An organic radical with 14 nuclei, in a field

An electron spin 1/2 has H = 80 Sᶻ + Σ A S·I (model values, MHz) with 1 × ¹H (I = 1/2, A = 50), 4 × ¹⁴N (I = 1, A = 24), 3 × ¹H (I = 1/2, A = 6), 3 × ¹⁴N (I = 1, A = 3), 1 × ¹⁹F (I = 1/2, A = −2) and 2 × ¹³C (I = 1/2, A = −30). Bound the lowest energy E at M = Sᶻ + Σ Iᶻ = −7, 0 and 8.

Bounds are rounded outwards (lower ones down, upper ones up), and the pieces' minima and the coefficients in Hψ/ψ are rounded down. Gains and percentages come from the printed bounds.

A star of bonds has no sign problem, so by Perron–Frobenius each group's total spin K is maximal in the lowest state, K = (1/2, 4, 3/2, 3, 1/2, 1). Give each a piece A S·K + βSᶻ − μm, with m = Sᶻ + Kᶻ. These sum to H − μM if Σβ = 80 + 5μ, and then E ≥ μM + the sum of their minima. Their lower Breit–Rabi levels are −A/4 − μm − ½√(A²(K+½)² + 2Aβm + β²), or AK/2 ± β/2 − μm in the stretched states m = ±(K+½). With μ = 0, β = (65, 5, 8, 2, 0, 0) gives E ≥ −53.504 − 61.967 − 10.218 − 6.756 − 0.500 − 15.000 = −147.945 at every M.

Barta's bound is E ≥ min Hψ/ψ for any ψ > 0, with the off-diagonal elements made negative. View a group as 2K qubits with n up, and take ψ = Π zⁿ. To the diagonal energy, flip-flops add −Σ|A|z(2K − n)/2 with the electron up, and −Σ|A|n/(2z) with it down.

M = −7. The basis state Sᶻ = −1/2, Kᶻ = (1/2, −1, −3/2, −3, −1/2, −1) gives E ≤ −(80 + 50×1/2 − 24×1 − 6×3/2 − 3×3 + 2×1/2 + 30×1)/2 = −47. With μ = −7 the minima are:
  A = 50, β = 2, at m = 0: −12.5 − ½√(50² + 2²) ≥ −37.520
  A = 24, β = 57, at m = −3/2: −6 − 10.5 − ½√(108² − 4104 + 57²) ≥ −68.484
  A = 6, β = 7, at m = −1: −1.5 − 7 − ½√(12² − 84 + 7²) ≥ −13.721
  A = 3, β = 4, at m = −5/2: −0.75 − 17.5 − ½√(10.5² − 60 + 4²) ≥ −22.320
  A = −2, β = −8, at m = 0: 0.5 − ½√(2² + 8²) ≥ −3.624
  A = −30, β = −17, at m = −1/2: 7.5 − 3.5 − ½√(45² − 510 + 17²) ≥ −17.237
So E ≥ −37.520 − 68.484 − 13.721 − 22.320 − 3.624 − 17.237 + 49 = −113.906. With z = (1.01, 0.613, 0.105, 0.0499, 1, 1), Hψ/ψ is at least:
  electron up, Σn = 3: −130.493 + 50.25n₁ + 19.356n₂ + 3.315n₃ + 1.574n₄, least at (0, 0, 0, 0, 1, 2): −130.493
  electron down, Σn = 4: 14 − 49.753n₁ − 31.576n₂ − 31.572n₃ − 31.561n₄, least at (1, 3, 0, 0, 0, 0): −130.481
So E ≥ −130.493 by Barta. Diagonalizing 121 states certifies [−89.093, −89.092], with ⟨Kᶻ⟩ ≈ (0.04, −1.37, −1.42, −2.96, −0.50, −0.65).

M = 0. The basis state Sᶻ = −1/2, Kᶻ = (1/2, 4, 1/2, −3, −1/2, −1) gives E ≤ −(80 + 50×1/2 + 24×4 + 6×1/2 − 3×3 + 2×1/2 + 30×1)/2 = −113. With μ = −1.8 the minima are:
  A = 50, β = 38.5, at m = 0: −12.5 − ½√(50² + 38.5²) ≥ −44.053
  A = 24, β = 17.5, at m = 3/2: −6 + 2.7 − ½√(108² + 1260 + 17.5²) ≥ −60.812
  A = 6, β = 9.3, at m = 0: −1.5 − ½√(12² + 9.3²) ≥ −9.091
  A = 3, β = 13.1, at m = −5/2: −0.75 − 4.5 − ½√(10.5² − 196.5 + 13.1²) ≥ −9.870
  A = −2, β = −2.4, at m = −1 (stretched): −0.5 + 1.2 − 1.8 ≥ −1.100
  A = −30, β = −5, at m = −3/2 (stretched): −15 + 2.5 − 2.7 ≥ −15.200
So E ≥ −44.053 − 60.812 − 9.091 − 9.870 − 1.100 − 15.200 = −140.126. With z = (1.36, 1.36, 1.36, 1, 1, 1), Hψ/ψ is at least:
  electron up, Σn = 10: −230.8 + 59n₁ + 28.32n₂ + 7.08n₃ + 3n₄, least at (0, 0, 1, 6, 1, 2): −205.72
  electron down, Σn = 11: 14 − 43.383n₁ − 20.824n₂ − 5.206n₃ − 3n₄, least at (1, 8, 2, 0, 0, 0): −206.387
So E ≥ −206.387 by Barta. Diagonalizing 622 states certifies [−122.682, −122.681], with ⟨Kᶻ⟩ ≈ (0.46, 3.77, 0.52, −2.87, −0.50, −0.94).

M = 8. The basis state Sᶻ = −1/2, Kᶻ = (1/2, 4, 3/2, 3, 1/2, −1) gives E ≤ −(80 + 50×1/2 + 24×4 + 6×3/2 + 3×3 − 2×1/2 + 30×1)/2 = −124. With μ = 4 the minima are:
  A = 50, β = 66, at m = 0: −12.5 − ½√(50² + 66²) ≥ −53.901
  A = 24, β = 4, at m = 7/2: −6 − 14 − ½√(108² + 672 + 4²) ≥ −75.570
  A = 6, β = 8, at m = 1: −1.5 − 4 − ½√(12² + 96 + 8²) ≥ −14.218
  A = 3, β = 2, at m = 5/2: −0.75 − 10 − ½√(10.5² + 30 + 2²) ≥ −16.756
  A = −2, β = 5, at m = 0: 0.5 − ½√(2² + 5²) ≥ −2.193
  A = −30, β = 15, at m = −3/2 (stretched): −15 − 7.5 + 6 ≥ −16.500
So E ≥ −53.901 − 75.570 − 14.218 − 16.756 − 2.193 − 16.500 + 32 = −147.138. With z = (2.67, 5.41, 24.7, 50.3, 78, 1.07), Hψ/ψ is at least:
  electron up, Σn = 18: −1385.21 + 91.75n₁ + 76.92n₂ + 77.1n₃ + 76.95n₄ + 77n₅ + 1.05n₆, least at (0, 8, 1, 6, 1, 2): −151.95
  electron down, Σn = 19: 14 − 34.364n₁ − 14.219n₂ − 3.122n₃ − 1.53n₄ + 0.987n₅ + 0.981n₆, least at (1, 8, 3, 6, 0, 1): −151.681
So E ≥ −151.95 by Barta. Diagonalizing 62 states certifies [−132.2675, −132.2674], with ⟨Kᶻ⟩ ≈ (0.48, 3.95, 1.50, 3.00, 0.50, −0.96).

Each bound's distance from the upper end of E's enclosure, relative to that end's gain below the basis state. The last two bounds optimize a log ψ that is quadratic in the n's:
M | gain | pieces | Barta | quadratic, lower | quadratic, upper
−7 | 42.092 | 59% | 98.4% | −89.83 (1.8%) | −89.086 (0.014%)
0 | 9.681 | 180% | 865% | −126.70 (42%) | −122.605 (0.79%)
8 | 8.2674 | 180% | 238% | −132.281 (0.16%) | −132.2659 (0.018%)